Two spinless fermions in a tilted lattice of five wells, in one dimension

Two spinless fermions (ħ = m = 1) move in the continuum between hard walls at x = ±5, in the potential v(x) = −0.5 cos(πx) + 0.1x. They have the Rydberg-dressed repulsion w(r) = 2/[1 + (r/2)⁶]. E is the lowest level, and E′ the second level.

Bounds, including those on one-particle levels, are rounded outwards (lower ones down, upper ones up). Gaps come from the printed numbers.

The lowest one-particle levels are:
orbital | free wavenumber | energy to first order in v | certified at least
1 | (1/10)π | 0.049 + 0 | −0.130
2 | (1/5)π | 0.197 + 0 | 0.164
3 | (3/10)π | 0.444 + 0 | 0.419
4 | (2/5)π | 0.790 + 0 | 0.692
5 | (1/2)π | 1.234 − 0.250 | 1.121
Dropping w gives E ≥ −0.130 + 0.164 = 0.034.

A preliminary trial state gives E ≤ 0.23. Bazley's inequality w ≥ P[P(w + c)⁻¹P]⁻¹P − c holds for any projection P and shift c > 0. If P keeps the orbital products with energy under the cutoff 0.23 + c, all others stay at or above 0.23, and a finite matrix gives the bound. For the orbitals (1,2) alone, ⟨w⟩ ≈ 0.831 − 0.344 ≈ 0.487 would become 1/2.017 − 0.3 ≈ 0.196 at c = 0.3. The cutoff 0.53 keeps (1,2) and (1,3), where 1/(w + 0.3) ≈ [[2.017, −0.526], [−0.526, 2.078]]. From unrounded entries and orbital energies, H becomes [[0.265, 0.134], [0.134, 0.505]], which gives 0.205. The final trial state's main configurations in the first eight orbitals have these uncertified weights.
orbitals | energy | in that matrix's lowest state | in the final trial state
(1,2) | −0.130 + 0.164 = 0.034 | 0.8328 | 0.6956
(1,3) | −0.130 + 0.419 = 0.289 | 0.1672 | 0.1942
(2,3) | 0.164 + 0.419 = 0.583 | left out | 0.0757
(1,4) | −0.130 + 0.692 = 0.562 | left out | 0.0207
(2,4) | 0.164 + 0.692 = 0.856 | left out | 0.0071
(3,4) | 0.419 + 0.692 = 1.111 | left out | 0.0044
(1,5) | −0.130 + 1.121 = 0.991 | left out | 0.0012
all others | – | under 0.0005 | 0.0011

Rayleigh–Ritz gives upper bounds, and gaps are relative to w's effect, 0.194.
c | cutoff | states | lower | upper | gap | time
0.3 | 0.53 | 2 | 0.20 | 0.37 | 88% | 20 ms
1 | 1.23 | 7 | 0.2261 | 0.2305 | 2.3% | 20 ms
3 | 3.23 | 20 | 0.22766 | 0.22839 | 0.38% | 20 ms
10 | 10.23 | 70 | 0.2279168 | 0.2279253 | 0.0044% | 30 ms
So 0.2279168 ≤ E ≤ 0.2279253. The trial state has ⟨w⟩ ≈ 0.0777 and largest natural occupations 0.981, 0.981, 0.018, 0.018.

The same method encloses the other states.
state | bound without w | main orbitals and weight | lower | upper | minus E
second level | 0.289 | (1,3), 49% | 0.534006 | 0.534020 | [0.3060807, 0.3061032]
third level | 0.562 | (2,3), 66% | 0.828998 | 0.829018 | [0.6010727, 0.6011012]

Other repulsions give:
w | E | E′ − E
0.2/[1 + (r/2)⁶] | [0.07722, 0.07723] | [0.25950, 0.25952]
0.5/[1 + (r/2)⁶] | [0.12412, 0.12414] | [0.26801, 0.26804]
1/[1 + (r/2)⁶] | [0.17395, 0.17396] | [0.28255, 0.28257]
3/[1 + (r/2)⁶] | [0.25935, 0.25936] | [0.32417, 0.32419]